Handy–Bessis bounds for a linear rotor in the potential −3 cos θ + 3 cos⁴θ, with M = 0

A linear rigid rotor at an angle θ to a field has H = J² + V, with V = −3 cos θ + 3 cos⁴θ, in units of its rotational constant. Its angular momentum about the field is M = 0, and J is not truncated. Bound the lowest level of this sector, E₀.

Bounds, including derived ones, are rounded outwards (lower ones down, upper ones up). Widths and widening factors come from the printed numbers.

Let z = cos θ, with a prime for d/dz. The lowest state has no node, so μₜ = ∫zᵗψ dz are the moments of a positive measure. For a test function h, (H − E)h = R with
  R = (z² − 1)h″ + 2zh′ + (3z⁴ − 3z − E)h.
At E = E₀, ∫Rψ dz = 0. Taking h = zᵗ gives
  3μₜ₊₄ − 3μₜ₊₁ + [t(t + 1) − E]μₜ − t(t − 1)μₜ₋₂ = 0
With μ₀ = 1, in terms of E, μ₁, μ₂ and μ₃,
  μ₄ = (E + 3μ₁)/3
  μ₅ = (−2μ₁ + Eμ₁ + 3μ₂)/3
  μ₆ = (2 − 6μ₂ + Eμ₂ + 3μ₃)/3
  μ₇ = (E + 9μ₁ − 12μ₃ + Eμ₃)/3

Their Hankel matrix must be positive, also when weighted by 1 − z². For instance,
  μ₂μ₄ − μ₃² = (Eμ₂ + 3μ₁μ₂ − 3μ₃²)/3 ≥ 0
  μ₄μ₆ − μ₅² = (2E + 6μ₁ − 6Eμ₂ + E²μ₂ + 3Eμ₃ − 4μ₁² + 4Eμ₁² − E²μ₁² − 6μ₁μ₂ − 3Eμ₁μ₂ + 9μ₁μ₃ − 9μ₂²)/9 ≥ 0
Where that fails, some h has R > 0, which the integral above forbids at E₀. At E = −1,
  h = z² + 50z + 100
  h′ = 2z + 50
  h″ = 2
  R = 3z⁶ + 150z⁵ + 300z⁴ − 3z³ − 143z² − 150z + 98
R is positive for −1 < z < 1, with minimum 6.2 at z ≈ 0.579. As h > 0 too, the local energy E + R/h exceeds E, and E₀ > −1 (Barta).
At E = −0.28,
  h = z⁶ − 60z⁵ − 140z⁴ − 110z³ + 108z² + 778z + 795
  h′ = 6z⁵ − 300z⁴ − 560z³ − 330z² + 216z + 778
  h″ = 30z⁴ − 1200z³ − 1680z² − 660z + 216
  R = 3z¹⁰ − 180z⁹ − 420z⁸ − 333z⁷ + 546.28z⁶ + 937.2z⁵ − 154.2z⁴ − 474.8z³ + 24.24z² + 48.84z + 6.6
R is positive for −1 < z < 1, with minimum 0.55 at z ≈ 0.543. Also h > 0, so E₀ > −0.28.
At E = 1,
  h = z² − 100z − 120
  h′ = 2z − 100
  h″ = 2
  R = 3z⁶ − 300z⁵ − 360z⁴ − 3z³ + 305z² + 260z + 118
R is positive for −1 < z < 1. Here h < 0, so the local energy E + R/h is below E, and E₀ < 1.
At E = −0.15,
  h = z⁴ + z³ − 0.7z² − 4.8z − 4.5
  h′ = 4z³ + 3z² − 1.4z − 4.8
  h″ = 12z² + 6z − 1.4
  R = 3z⁸ + 3z⁷ − 2.1z⁶ − 17.4z⁵ + 3.65z⁴ + 14.25z³ − 1.905z² − 2.82z + 0.725
R is positive for −1 < z < 1, with minimum 0.073 at z ≈ 0.326. Here h < 0, so the local energy E + R/h is below E, and E₀ < −0.15.
The table has the best bounds found as more moments are used, each with an exactly checked h. Diagonalization guides the search for E. The interval's width is relative to the first excitation energy in this sector, E₁ − E₀ ≈ 3.63.

moments up to | matrix size | E₀ | width | seconds
z⁴ | 3 | [−1.5, 6.1] | 2.1 | 0.03
z⁶ | 4 | [−0.73, 0.6] | 0.37 | 0.03
z⁸ | 5 | [−0.35, −0.18] | 0.047 | 0.04
z¹⁰ | 6 | [−0.274, −0.253] | 0.0058 | 0.05
z¹² | 7 | [−0.26352, −0.26276] | 2.1×10⁻⁴ | 0.06
z¹⁴ | 8 | [−0.263197, −0.263128] | 1.9×10⁻⁵ | 0.07
z¹⁶ | 9 | [−0.2631643, −0.2631630] | 3.6×10⁻⁷ | 0.09
z²⁰ | 11 | [−0.26316362, −0.26316361] | 2.8×10⁻⁹ | 0.1

With moments up to z⁸: leaving out the matrix weighted by 1 − z² widens the interval to [−0.59, −0.18], by a factor of 2.4.

Perturbation theory about the free rotor multiplies its lowest state by 1 + h₁ + h₂ + …, with
  h₁ = 1.5z − 0.3z² − 0.15z⁴
  h₂ = (−50400z + 67224z² − 29400z³ + 3372z⁴ − 13860z⁵ + 2500z⁶ + 525z⁸)/84000
Its partial sums, of the terms as rounded, compare with the best bounds on E₀ as follows.

order | energy term | sum | (sum − nearer bound)/(E₁ − E₀)
0 and 1 | 0.6 | 0.600 | 0.24
2 | −2801/1750 ≈ −1.601 | −1.001 | −0.20
3 | ≈ 0.871 | −0.130 | 0.037
4 | ≈ 0.489 | 0.359 | 0.17
5 | ≈ −1.299 | −0.940 | −0.19
6 | ≈ 0.267 | −0.673 | −0.11

Let E* be the lowest level for M = 1. With test functions (1 − z²)^(1/2) h,
  R = (z² − 1)h″ + 4zh′ + (3z⁴ − 3z + 2 − E)h
  3μₜ₊₄ − 3μₜ₊₁ + [(t + 1)(t + 2) − E]μₜ − t(t − 1)μₜ₋₂ = 0
  μ₄ = (−2 + E + 3μ₁)/3
  μ₅ = (−6μ₁ + Eμ₁ + 3μ₂)/3
  μ₆ = (2 − 12μ₂ + Eμ₂ + 3μ₃)/3
At E = 1.6,
  h = z² + 40z + 65
  h′ = 2z + 40
  h″ = 2
  R = 3z⁶ + 120z⁵ + 195z⁴ − 3z³ − 109.6z² − 19z + 24
R is positive for −1 < z < 1, with minimum 2.7 at z ≈ 0.493. Also h > 0, so E* > 1.6.
At E = 1.95,
  h = z⁴ + 0.5z³ − 0.4z² − 4.3z − 6.3
  h′ = 4z³ + 1.5z² − 0.8z − 4.3
  h″ = 12z² + 3z − 0.8
  R = 3z⁸ + 1.5z⁷ − 1.2z⁶ − 15.9z⁵ + 7.65z⁴ + 10.225z³ − 3.12z² − 1.515z + 0.485
R is positive for −1 < z < 1, with minimum 0.040 at z ≈ 0.336. Here h < 0, so the local energy E + R/h is below E, and E* < 1.95.
Moments up to z²⁰ put E* in [1.88186065, 1.88186066], and E* − E₀ in [2.14502426, 2.14502428].